Three bosons in a row of four wells, in one dimension

Three bosons (ħ = m = 1) move in the continuum on the whole line, in the potential v(x) = −6/cosh²(x + 3.75) − 6/cosh²(x + 1.25) − 6.5/cosh²(x − 1.25) − 7/cosh²(x − 3.75). They have the Gaussian repulsion w(r) = 2 exp(−4r²). E is the lowest level, and E′ the second level.

Bounds, including those on v, orbital energies and Onsager's cost, are rounded outwards (lower ones down, upper ones up). Gaps come from the printed numbers.

Cutting the line at ±7 with Neumann conditions can only lower E, and v ≥ −0.043 outside. With one, two or three particles out there, their repulsion dropped and the rest bounded as below, the energy is at least −11.100 − 0.043 = −11.143, −5.655 − 2 × 0.043 = −5.741 or −3 × 0.043 = −0.129. So a lower bound for |x| < 7 holds on the whole line, up to −11.143.

Inside the cuts, orbitals 1 to 3 have energies of at least −5.655, −5.424, −5.016. Dropping w gives E ≥ −3 × 5.655 = −16.965.

Onsager: w is positive definite, so the three particles with countercharges 0, 0.2, 0.6 and 0.7 at −3.75, −1.25, 1.25 and 3.75 have energy ≥ 0, self-terms included. In place of their repulsion, v gains 0.2w(|x + 1.25|) + 0.6w(|x − 1.25|) + 0.7w(|x − 3.75|), at a cost of ½(3 + 0² + 0.2² + 0.6² + 0.7²)w(0) + 0.54w(2.5) + 0.14w(5) ≤ 3.891. The new levels inside the cuts give E ≥ −3 × 4.916 − 3.891 = −18.639, worse than dropping w.

A preliminary trial state gives E ≤ −16.13. Bazley's inequality w ≥ P[P(w + c)⁻¹P]⁻¹P − c holds for any projection P and shift c > 0. If P keeps the orbital products with energy under the cutoff −16.13 + 3c, all others stay at or above −16.13, and a finite matrix gives the bound. Projected singly, the pairs in the orbitals (1,1,1), even or odd under exchange, would trade means for harmonic means:
pair | number | ⟨w⟩ | 1/⟨1/(w + 0.15)⟩ − 0.15
(1,1) even | 3 | 0.779 | 0.200
First order is about −16.965 + 3 × 0.779 ≈ −14.628. The cutoff −15.68 keeps ten states and gives −16.450. The best trial state's main configurations in the first eight orbitals have these uncertified weights.
orbitals | energy | in that matrix's lowest state | in the best trial state
(1,2,3) | −5.655 − 5.424 − 5.016 = −16.095 | 0.0050 | 0.4204
(1,1,3) | −2 × 5.655 − 5.016 = −16.326 | 0.0021 | 0.2676
(1,1,2) | −2 × 5.655 − 5.424 = −16.734 | 0.5675 | 0.1154
(2,2,3) | −2 × 5.424 − 5.016 = −15.864 | 0.0002 | 0.0751
(1,2,2) | −5.655 − 2 × 5.424 = −16.503 | 0.0013 | 0.0538
(2,2,2) | −3 × 5.424 = −16.272 | 0.0083 | 0.0275
(1,1,1) | −3 × 5.655 = −16.965 | 0.4153 | 0.0236
all others | – | 0.0003 | 0.0166

Rayleigh–Ritz with walls at ±7 gives upper bounds, and gaps are relative to w's effect, 0.822.
c | cutoff | Neumann states | lower | upper | gap | time
0.15 | −15.68 | 10 | −16.45 | −16.12 | 40% | 70 ms
0.7 | −14.03 | 26 | −16.215 | −16.132 | 10% | 60 ms
1.5 | −11.63 | 75 | −16.160 | −16.139 | 2.6% | 70 ms
3 | −7.13 | 300 | −16.1466 | −16.1421 | 0.55% | 0.12 s
5 | −1.13 | 874 | −16.1440 | −16.1429 | 0.13% | 0.62 s
At the fixed cutoff −7.13, c = 0.15 gives −16.2040, c = 1.5 gives −16.1505, c = 3 gives −16.1466 and c = 3.3 gives only the omitted states' −7.13 − 3 × 3.3 = −17.03. Altogether −16.1440 ≤ E ≤ −16.1429.

The same method encloses the other states.
state | bound without w (inside the cuts) | main orbitals and weight | lower | upper | minus E
second level | −16.734 | (1,1,2), 48% | −15.9188 | −15.9112 | [0.2241, 0.2328]
third level | −16.503 | (1,2,4), 49% | −15.8294 | −15.8282 | [0.3135, 0.3158]

Other repulsions give:
w | E | E′ − E
0.2 exp(−4r²) | [−16.77329, −16.77232] | [0.22292, 0.22529]
0.5 exp(−4r²) | [−16.5950, −16.5910] | [0.2963, 0.3044]
exp(−4r²) | [−16.370, −16.357] | [0.1938, 0.2105]
3 exp(−4r²) | [−16.1167, −16.1139] | [0.2871, 0.2919]